Casimir inequalities for a spin-½ Heisenberg strip with five sites, one hexagon and one pendant spin per cell

Each cell n ∈ ℤ has spins aₙ, bₙ, cₙ, dₙ and fₙ of length ½ (ħ = 1), and

H = Σₙ [aₙ·bₙ + aₙ·cₙ + cₙ·aₙ₊₁ + bₙ·dₙ + dₙ·bₙ₊₁ + dₙ·fₙ].

Bound the ground-state energy per cell, e, in exact rationals by adding angular momenta.

Bounds and percentage ranges are rounded outwards (lower ends down, upper ends up), but a fraction's decimal after ≈ is rounded to the nearest. The gap and percentages come from the printed bounds.

Averaged over n, let x = ⟨aₙ·bₙ⟩, y = ⟨aₙ·cₙ + cₙ·aₙ₊₁⟩/2, z = ⟨bₙ·dₙ + dₙ·bₙ₊₁⟩/2 and u = ⟨dₙ·fₙ⟩, so that e = x + 2y + 2z + u. A block here is two groups of spins, with one coupling inside each and one between them. The pairs in a group of total length A add up to [A(A + 1) − Σs(s + 1)]/2, and groups of lengths A ≥ B have a scalar product in [−B(A + 1), AB]. A block's lowest level, averaged over its images under the lattice's symmetries, is a linear inequality on the means, and a linear program combines these.

Single bonds give x ≥ −3/4, y ≥ −3/4, z ≥ −3/4 and u ≥ −3/4, so e ≥ −3/4 − 3/2 − 3/2 − 3/4 = −9/2 = −4.5.

Blocks of three spins:
- a₁·(b₁ + c₁) ≥ −½×(1 + 1), so x + y ≥ −1 (the last optimum had −3/2).
- c₁·(a₁ + a₂) ≥ −½×(1 + 1), so y ≥ −1/2 (was −3/4).
- d₁·(b₁ + b₂) ≥ −½×(1 + 1), so z ≥ −1/2 (was −3/4).
- d₁·(b₁ + f₁) ≥ −½×(1 + 1), so z + u ≥ −1 (was −3/2).
Then e = (x + y) + y + z + (z + u) ≥ −1 − 1/2 − 1/2 − 1 = −3. An optimal point is x = −1/2, y = −1/2, z = −1/2, u = −1/2.

Blocks of four spins:
- a₂·(c₁ + b₂ + c₂) ≥ −½×(3/2 + 1), so x + 2y ≥ −5/4 (was −3/2).
- d₁·(b₁ + f₁ + b₂) ≥ −½×(3/2 + 1), so 2z + u ≥ −5/4 (was −3/2).
Then e = (x + 2y) + (2z + u) ≥ −5/4 − 5/4 = −5/2 = −2.5. An optimal point is x = −3/4, y = −1/4, z = −1/4, u = −3/4. Such blocks of five or six gain nothing in x, y, z and u alone.

All two-group blocks of up to six among seven consecutive spins (ordered a₁, b₁, c₁, d₁, f₁, a₂, …), with 21 unknowns, stay at −5/2.

From above, take products of blocks in which two groups at full length are coupled to their least total spin. The projection theorem gives the moments, and a bond between blocks has their product. Periods of 1 and 2 cells were searched.
- Single spins, repeated every cell: point a₁, d₁ up and b₁, c₁, f₁ down. Then x = −1/4, y = −1/4, z = −1/4 and u = −1/4, so e ≤ −3/2 = −1.5.
- Pairs: nothing lower was found.
- Up to five spins, repeated every two cells: couple b₁ + f₁ (spin 1) with d₁ to total spin ½, pointing down, so that, for example, ⟨b₁·d₁⟩ = −1/2, ⟨bᶻ₁⟩ = −1/3 and ⟨dᶻ₁⟩ = 1/6; likewise c₁ + c₂ with a₂, pointing down; likewise b₂ + f₂ with d₂, pointing down; point a₁ up. Then x = (−1/6 − 1/18)/2 = −1/9, y = (−2×1/6 − 2×1/2)/4 = −1/3, z = (−2×1/2 − 2×1/18)/4 = −5/18 and u = −1/2, so e ≤ −11/6 ≈ −1.8333.

Numerically, locally translation-invariant density matrices on 11 spins certify e ≥ −2.350 (0.6 s for the best cluster tried), and a matrix-product state of bond dimension 32 certifies e ≤ −2.311 (0.6 s). The gap between the rational bounds −5/2 and −11/6 is 0.667, about 29% of |e| ≈ 2.311. By the numerical bounds, the rational lower bound's own error is 22 to 29% of that gap.

The matrix-product state has x = −0.360, y = −0.396, z = −0.317 and u = −0.525 (uncertified). Its excess over −5/2 is the sum of each inequality's slack times its multiplier:

inequality | slack | multiplier | product
x + 2y ≥ −5/4 | 0.098 | 1 | 0.098
2z + u ≥ −5/4 | 0.091 | 1 | 0.091

These products, from the rounded means, add up to 0.189.

With coupling J on the u bonds, e = x + 2y + 2z + Ju. The inequalities above give:

J | optimal x, y, z, u | e ≥
0 to 1 | −1/4, −1/2, −1/2, −1/4 | −9/4 − (1/4)J
1 to 4 | −3/4, −1/4, −1/4, −3/4 | −7/4 − (3/4)J